A lower bound worked in full for MgOH, (3e, 3o)

The model geometry is linear, with these bond lengths in Å: Mg–O 1.77; O–H 0.95. H is the Coulomb Hamiltonian of 3 electrons in the 3 natural orbitals of a ²A₁ CASSCF/cc-pVDZ solution, with 9 inner orbitals (5 a₁, 2 b₁, 2 b₂) kept full.

Orbitals (C2v labels; main atomic weights):
1 (a₁): σ(O–H); O 2p 61%, H 1s 31%
2 (a₁): σ on Mg; Mg 3s 78%, Mg 3p 19%
3 (a₁): σ*(O–H); H 1s 62%, O 2p 24%

With E_pq = Σ_σ a†_pσ a_qσ, and leaving out the constant energy of the nuclei and inner orbitals, H = Σ h_pq E_pq + ½ Σ (pq|rs)(E_pq E_rs − δ_qr E_ps). The integrals below, rounded to whole millihartrees (mEh), define this finite model, whose lower bounds say nothing about the continuum. Those not related to them by permutation symmetry are zero.
h₁₁ = −1702, h₂₂ = −609, h₃₃ = −626, h₁₂ = −21, h₁₃ = −116, h₂₃ = 17
(11|11) = 782, (22|22) = 313, (33|33) = 817, (11|22) = 170, (11|33) = 768, (22|33) = 160
(12|12) = 3, (13|13) = 208, (23|23) = 2
(11|12) = 30, (11|13) = 93, (11|23) = −8, (12|22) = −8, (12|23) = −1, (12|33) = 32, (13|22) = 19, (13|23) = 14, (13|33) = 68, (22|23) = 6, (23|33) = −11

Enclose its lowest doublet energy E by a trial state and a certificate short enough to check.

Energy bounds are rounded outwards (lower ones down, upper ones up), and floors on eigenvalues and the certificate's constant are rounded down. Gaps come from the printed energies.

The determinant Φ with occupations |210⟩ has E₀ = 2h₁₁ + h₂₂ + (11|11) + 2(11|22) − (12|12) = −2894. These orthogonal functions have its spin:
E₃₁²Φ/2, with coupling to Φ (13|13) = 208, lies −2h₁₁ + 2h₃₃ − (11|11) + (33|33) − 2(11|22) + 2(22|33) + (12|12) − (23|23) = 2168 above it
On Φ and these, H − E₀ has the lower triangle [0; 208, 2168]. The coefficients 1, −0.1 give E ≤ −2894 − 19.92/1.01 ≤ −2913.72. Full CI, which is numerically exact, gives E ≤ −2913.911, so the correlation energy E₀ − E is 19.911 mEh.

On 3 electrons, H is a sum over pairs of K = (h + h′)/2 + v, where h and h′ act on the pair's two electrons and v is their repulsion. A doublet has on average 1.5 singlet and 1.5 triplet pairs. Each costs at least K's lowest eigenvalue for its spin (the D condition). The normalized pair 11 has 2×(−1702)/2 + 782 = −920.0, and 12 has (−1702 − 609)/2 + 170 ± 3. Here are K's blocks, as rounded lower triangles, each with a floor on its eigenvalues that was proved by exact elimination.
Singlet 11, 12, 13, 22, 23, 33: [−920.0; 27.6, −982.5; 49.5, 0.5, −188.0; 3.0, −26.2, −1.4, −296.0; 0, −40.0, 35.5, 20.5, −455.5; 208.0, 19.8, 14.1, 2.0, −3.5, 191.0] ≥ −1000.7
Triplet 12, 13, 23: [−988.5; 0.5, −604.0; 38.0, 7.5, −459.5] ≥ −991.3
So E ≥ −1.5×1000.7 − 1.5×991.3 = −2988.0, a gap of 372% of the correlation energy.

Holes give the Q condition. The full shell has the Fock elements F₁₁ = −1702 + 782 + 2×170 − 3 + 2×768 − 208 = 745, F₂₂ = −609 + 313 + 2×170 − 3 + 2×160 − 2 = 359, F₃₃ = −626 + 817 + 2×768 − 208 + 2×160 − 2 = 1837, F₁₂ = 51, F₁₃ = 84 and F₂₃ = −4, and the energy tr(h + F) = 4. Its 3 holes have −F for h and the same repulsion, and form 1.5 singlet and 1.5 triplet pairs.
Singlet 11, 12, 13, 22, 23, 33: [37.0; 6.4, −379.0; 72.1, −6.0, −315.0; 3.0, −47.4, −1.4, −46.0; 0, −24.0, 20.5, 11.3, −936.0; 208.0, 19.8, 36.8, 2.0, −12.7, −1020.0] ≥ −1062.0
Triplet 12, 13, 23: [−385.0; −6.0, −731.0; 22.0, −7.5, −940.0] ≥ −941.2
So E ≥ 4 − 1.5×1062.0 − 1.5×941.2 = −3000.8, a gap of 436%.

Subtracting squares first does better. Let γ_pq = ⟨E_pq⟩ and Γ_pq,rs = Σ_στ ⟨a†_pσ a†_qτ a_sτ a_rσ⟩ = Γ_qp,sr = Γ_rs,pq in a real state, so that ⟨H⟩ = Σ h_pq γ_pq + ½ Σ (pr|qs) Γ_pq,rs. ‖B‖² is ⟨B†B⟩ summed over any spin components, P†_pq = a†_p↑a†_q↓ + a†_q↑a†_p↓ (one term if p = q), and σ_pq = a†_p σ a_q with Pauli's matrices.
s₁ = ‖P†₂₂ − 0.37P†₁₂‖² = 1.2738 − 0.1369γ₁₁ − 1.1369γ₂₂ + 0.74γ₁₂ + 0.1369Γ₁₂,₁₂ + 0.1369Γ₁₂,₂₁ + 0.5Γ₂₂,₂₂ − 0.74Γ₁₂,₂₂
s₂ = ‖P†₁₁ + 0.71P†₁₃ + 0.1P†₃₃‖² = 2.0182 − 1.5041γ₁₁ − 0.5141γ₃₃ − 1.562γ₁₃ + 0.5Γ₁₁,₁₁ + 0.5041Γ₁₃,₁₃ + 0.5041Γ₁₃,₃₁ + 0.005Γ₃₃,₃₃ + 1.42Γ₁₁,₁₃ + 0.1Γ₁₁,₃₃ + 0.142Γ₁₃,₃₃
s₃ = ‖σ₃₃‖² = 3γ₃₃ − 3Γ₃₃,₃₃
s₄ = ‖P†₁₃ − 0.71P†₁₁ − 0.07P†₃₃‖² = 2.509 − 1.5041γ₁₁ − 1.0049γ₃₃ + 1.56γ₁₃ + 0.25205Γ₁₁,₁₁ + Γ₁₃,₁₃ + Γ₁₃,₃₁ + 0.00245Γ₃₃,₃₃ − 1.42Γ₁₁,₁₃ + 0.0497Γ₁₁,₃₃ − 0.14Γ₁₃,₃₃

In ⟨H⟩ − 98.1s₁ − 233.5s₂ − 246.8s₃ − 136.5s₄, these coefficients change:
constant: −1.2738×98.1 − 2.0182×233.5 − 2.509×136.5 ≥ −938.69
γ₁₁: −1702 + 0.1369×98.1 + 1.5041×233.5 + 1.5041×136.5 ≈ −1132.05
γ₂₂: −609 + 1.1369×98.1 ≈ −497.47
γ₃₃: −626 + 0.5141×233.5 − 3×246.8 + 1.0049×136.5 ≈ −1109.19
γ₁₂: −42 − 0.74×98.1 ≈ −114.59
γ₁₃: −232 + 1.562×233.5 − 1.56×136.5 ≈ −80.21
Γ₁₁,₁₁: 391 − 0.5×233.5 − 0.25205×136.5 ≈ 239.85
Γ₁₂,₁₂: 170 − 0.1369×98.1 ≈ 156.57
Γ₁₂,₂₁: 3 − 0.1369×98.1 ≈ −10.43
Γ₁₃,₁₃: 768 − 0.5041×233.5 − 136.5 ≈ 513.79
Γ₁₃,₃₁: 208 − 0.5041×233.5 − 136.5 ≈ −46.21
Γ₂₂,₂₂: 156.5 − 0.5×98.1 = 107.45
Γ₃₃,₃₃: 408.5 − 0.005×233.5 + 3×246.8 − 0.00245×136.5 ≈ 1147.4
Γ₁₁,₁₃: 186 − 1.42×233.5 + 1.42×136.5 = 48.26
Γ₁₁,₃₃: 208 − 0.1×233.5 − 0.0497×136.5 ≈ 177.87
Γ₁₂,₂₂: −16 + 0.74×98.1 ≈ 56.59
Γ₁₃,₃₃: 136 − 0.142×233.5 + 0.14×136.5 ≈ 121.95
Sharing each, unrounded, among its equal moments gives new integrals, and a new K.
Singlet 11, 12, 13, 22, 23, 33: [−652.36; 1.91, −668.62; 5.77, 0.50, −653.04; 3.00, −0.50, −1.41, −282.57; 0, −2.05, 17.35, 20.51, −641.33; 177.87, 19.80, 57.87, 2.00, −3.54, 1185.61] ≥ −669.45
Triplet 12, 13, 23: [−647.76; 0.50, −560.62; 0.05, −10.65, −645.33] ≥ −647.78
So E ≥ −938.69 − 1.5×669.45 − 1.5×647.78 ≥ −2914.54, a gap of 3.2%, and with the short trial state −2914.54 ≤ E ≤ −2913.72.

What each square buys, with the weights optimized afresh each time:
square | E ≥ with those up to it | E ≥ with all but it
s₁ | −2944.4 | −2961.0
s₂ | −2936.0 | −2944.4
s₃ | −2918.6 | −2921.8
s₄ | −2914.6 | −2918.6

A semidefinite program over all squares of aa, a†a† and a†a (DQG) certifies −2913.922 (a gap of 0.055%, in 0.01 s). Adding T1 and T2′, the sums of two squares of cubic operators whose three-electron terms cancel, gives −2913.912 (exact but for rounding).